Proving the ground-state spin of a tetrahedron of two-orbital ions with six electrons as the crystal field varies

The cluster has eight orbitals and six electrons, with model parameters in eV:
- ions A, B, C and D: orbitals a and b at ε = 0; U = 4, J = 0.8
Each atom has Σ εᵢnᵢ + U Σ nᵢ↑nᵢ↓, plus Kanamori's (U − 5J/2)nᵢnⱼ − 2J Sᵢ·Sⱼ + J(c†ᵢ↑c†ᵢ↓cⱼ↓cⱼ↑ + h.c.) for each pair of its orbitals. The hopping −t Σσ (c†ᵢσ cⱼσ + h.c.) has t = 1 for A(a)–B(a), B(a)–C(a), C(a)–D(a), A(a)–D(a), A(a)–C(a) and B(a)–D(a).

Let H(λ) be this Hamiltonian with λ eV added to the levels of A(b), B(b), C(b) and D(b). E(S) is the finite model's lowest energy with six electrons and total spin S. Which spin is lowest at each point of 1 ≤ λ ≤ 2?

Lower bounds are rounded down, intervals where the spin is proved are rounded inwards, and those that contain a crossing outwards. Percentages come from the printed intervals.

Values on a grid prove nothing in between, but each E is a minimum of functions linear in λ, and so is concave. It therefore lies above the chord through any two lower bounds, between their points, and below the straight line ⟨H(λ)⟩ of any one trial state, whose slope is that state's occupation of the raised orbitals. The lower bounds below come from verified Cholesky factorizations (the numbers of multiplets are 1176 for S = 0 and 420 for S = 2; 5.1 s in all), and the lines from the lowest state at each point, rounded upwards.

λ | E(0) ≥ | line above E(0) | E(2) ≥ | line above E(2) | other spins ≥
1 | 2.4656 | −1.5343 + 4.0001λ | 2.5454 | −1.4545 + 4.0001λ | 2.4915
1.2 | 3.2656 | −1.5343 + 4.0001λ | 3.3454 | −1.4545 + 4.0001λ | 3.2915
1.3 | 3.6656 | −1.5343 + 4.0001λ | 3.7454 | −1.4545 + 4.0001λ | 3.6915
1.5 | 4.0823 | 1.0721 + 2.0069λ | 4.3163 | 1.2941 + 2.0149λ | 4.1564
1.8 | 4.6842 | 1.0738 + 2.0059λ | 4.7051 | 2.8482 + 1.0317λ | 4.7584
2 | 5.0853 | 1.0749 + 2.0053λ | 4.9111 | 2.8555 + 1.0279λ | 5.0478

The lines above E(0) from λ = 1.3 and 1.5 meet at λ ≈ 1.30765, at a height of 3.6964. The nearest rival chord, under the other spins, is at 3.7093 there and clears both ends too, so S = 0 on that whole interval. Between λ = 1.8 and 2, the chord under E(2) minus the line 1.0738 + 2.0059λ above E(0) goes from 0.02068 to −0.1745, which gives S = 0 from 1.8 up to 1.82119. Between λ = 2 and 1.8, the chord under E(0) minus the line 2.8555 + 1.0279λ above E(2) goes from 0.1740 to −0.02152, which gives S = 2 from 2 down to 1.823. The points were chosen one at a time, each near the middle of a long stretch that was still open. Using every interval's chords and the lines from its two ends, they decide this much:

point added | proved | share of the range left open
1 and 2 | S = 0 on (1, 1.01); S = 2 on (1.92, 2) | 91%
1.5 | S = 0 on (1, 1.03) and (1.45, 1.78); S = 2 on (1.83, 2) | 47%
1.2 | S = 0 on (1, 1.22) and (1.42, 1.78); S = 2 on (1.83, 2) | 25%
1.3 | S = 0 on (1, 1.786); S = 2 on (1.823, 2) | 3.7%
1.8 | S = 0 on (1, 1.82119); S = 2 on (1.82163, 2) | 0.044%

The singlet and the quintet cross somewhere in 1.82119 ≤ λ ≤ 1.82163. At λ = 1.8 their lines' slopes are 2.0059 and 1.0317, so raising λ favours the quintet.